Bounds along a uniform stretch of Li₂He⁶⁺ (isosceles triangle with apex angle 90°)

Two electrons move in the continuum around fixed nuclei: Li(1) and Li(2) are each a distance R from He, at an angle of 90°. In atomic units Ĥ = h₁ + h₂ + 1/r₁₂ + 18.3639…/R, with h = −∇²/2 − 3/r_Li(1) − 2/r_He − 3/r_Li(2), and the last term of Ĥ is the Coulomb energy among the centres. A third electron is also added, with its own h and repulsions. The point group is C2v, with Li(1) at (0, 0.71, −0.18)R, He at (0, 0, 0.53)R and Li(2) at (0, −0.71, −0.18)R. Enclose the lowest singlet, triplet, doublet and quartet at R = 0.6, 1 and 1.5, and the two-electron levels between those sizes.

Bounds are rounded outwards (lower ones down, upper ones up), with a²L rounded down and the tangents' coefficients up. Gaps come from the printed numbers.

Certified lower bounds on the lowest few levels of h are:

R | 1a₁ | 1b₂ | 2a₁ | 3a₁ | 1b₁
0.6 | −12.875 | −9.154 | −6.902 | −4.849 | −5.969
1 | −9.406 | −8.206 | −6.325 | −4.345 | −4.864
1.5 | −7.470 | −7.219 | −5.715 | −3.966 | −3.959

The electrons' repulsion is positive, so filling those levels gives a lower bound, called bare. Bazley's bound restores part of the repulsion, by the Cauchy–Schwarz inequality 1/r₁₂ ≥ (Q r₁₂ Q)⁻¹ on a set Q of orbital pairs. Correlated Gaussians give the upper bound. If that lies below Bazley's bound ρ on the next level of the same symmetry (or a later one, if several are treated together), their residual, weighted by the inverse kinetic energy, gives a third lower bound (Temple and Lehmann). The lowest singlet has no node and so is totally symmetric, while for other spins the lower bounds are taken over every symmetry and Gaussians are tried in the likeliest. The leading configurations' weights are uncertified. These first tables omit the Coulomb energy among the centres, and give in brackets the gap to the upper bound as a share of the trial function's mean electron repulsion W.

R | lowest singlet found | W | bare | Bazley | ρ | best enclosure
0.6 | ¹A₁ (1a₁)² 99% | 1.745 | −25.750 | −24.005 (6.1%) | −18.307 | [−23.8987761, −23.8987610] (0.00087%)
1 | ¹A₁ (1a₁)² 96%, (1b₂)² 3% | 1.111 | −18.812 | −17.630 (4.8%) | −15.232 | [−17.5767189, −17.5766726] (0.0042%)
1.5 | ¹A₁ (1a₁)² 72%, (1b₂)² 27% | 0.562 | −14.940 | −14.237 (5.8%) | −13.175 | [−14.2044340, −14.2043695] (0.011%)

R | lowest triplet found | W | bare | Bazley | ρ | best enclosure
0.6 | ³B₂ 1a₁ 1b₂ over 99% | 1.164 | −22.029 | −20.862 (2.9%) | −15.901 | [−20.8279000, −20.8278788] (0.0018%)
1 | ³B₂ 1a₁ 1b₂ over 99% | 0.789 | −17.612 | −16.816 (2.4%) | −13.68 | [−16.7969212, −16.7969034] (0.0023%)
1.5 | ³B₂ 1a₁ 1b₂ over 99% | 0.509 | −14.689 | −14.176 (6.0%) | −12.277 | [−14.1456931, −14.1456763] (0.0033%)

R | lowest doublet found | W | bare | Bazley | ρ | best enclosure
0.6 | ²B₂ | 4.370 | −34.904 | −30.506 (4.8%) | −26.346 | [−30.29950, −30.29551] (0.091%)
1 | ²B₂ | 3.155 | −27.018 | −23.826 (4.5%) | −21.031 | [−23.7060, −23.6835] (0.71%)
1.5 | ²B₂ | 2.393 | −22.159 | −19.678 (5.9%) | −18.301 | [−19.5796, −19.5380] (1.7%)

R | lowest quartet found | W | bare | Bazley | ρ | best enclosure
0.6 | ⁴B₂ | 3.296 | −28.931 | −25.559 (2.2%) | −24.106 | [−25.5586, −25.4863] (2.2%)
1 | ⁴B₂ | 2.498 | −23.937 | −21.404 (1.9%) | −19.575 | [−21.3762, −21.3573] (0.76%)
1.5 | ⁴B₂ | 1.825 | −20.404 | −18.559 (3.0%) | −16.765 | [−18.51187, −18.50453] (0.40%)

R | triplet − singlet with Bazley's bounds | with the best
0.6 | [3.0367610, 3.1771212] | [3.0708610, 3.0708973]
1 | [0.7606726, 0.8330966] | [0.7797514, 0.7798155]
1.5 | [0.0283695, 0.0913237] | [0.0586764, 0.0587577]

Scaling lengths by R turns R²Ĥ into a kinetic energy plus R times a fixed potential, so for the total energy R²E is concave. At each size a, adding the centres' unrounded energy gives totals L ≤ E ≤ U. Chords of a²L bound R²E from below, and the trial function, of kinetic energy T, gives the tangent a²T + a(U − T)R from above. U is raised by 0.0001, which covers the rounding of T for R ≥ a/2.

a | singlet [L, U] | T | a²L | tangent | halfway to the next size
0.6 | [6.7078, 6.7080] | 9.8468 | 2.4148 | 3.5449 − 1.8832R | E(0.8) ∈ [2.50, 3.19]
1 | [0.7872, 0.7874] | 7.1574 | 0.7872 | 7.1574 − 6.3700R | E(1.25) ∈ [−1.17, −0.51]
1.5 | [−1.9618, −1.9616] | 8.1498 | −4.4141 | 18.3371 − 15.1671R | —

a | triplet [L, U] | T | a²L | tangent | halfway to the next size
0.6 | [9.7787, 9.7789] | 12.7723 | 3.5203 | 4.5981 − 1.7960R | E(0.8) ∈ [3.97, 4.90]
1 | [1.5670, 1.5672] | 9.3795 | 1.5670 | 9.3795 − 7.8123R | E(1.25) ∈ [−0.87, −0.24]
1.5 | [−1.9031, −1.9029] | 8.6740 | −4.2820 | 19.5165 − 15.8653R | —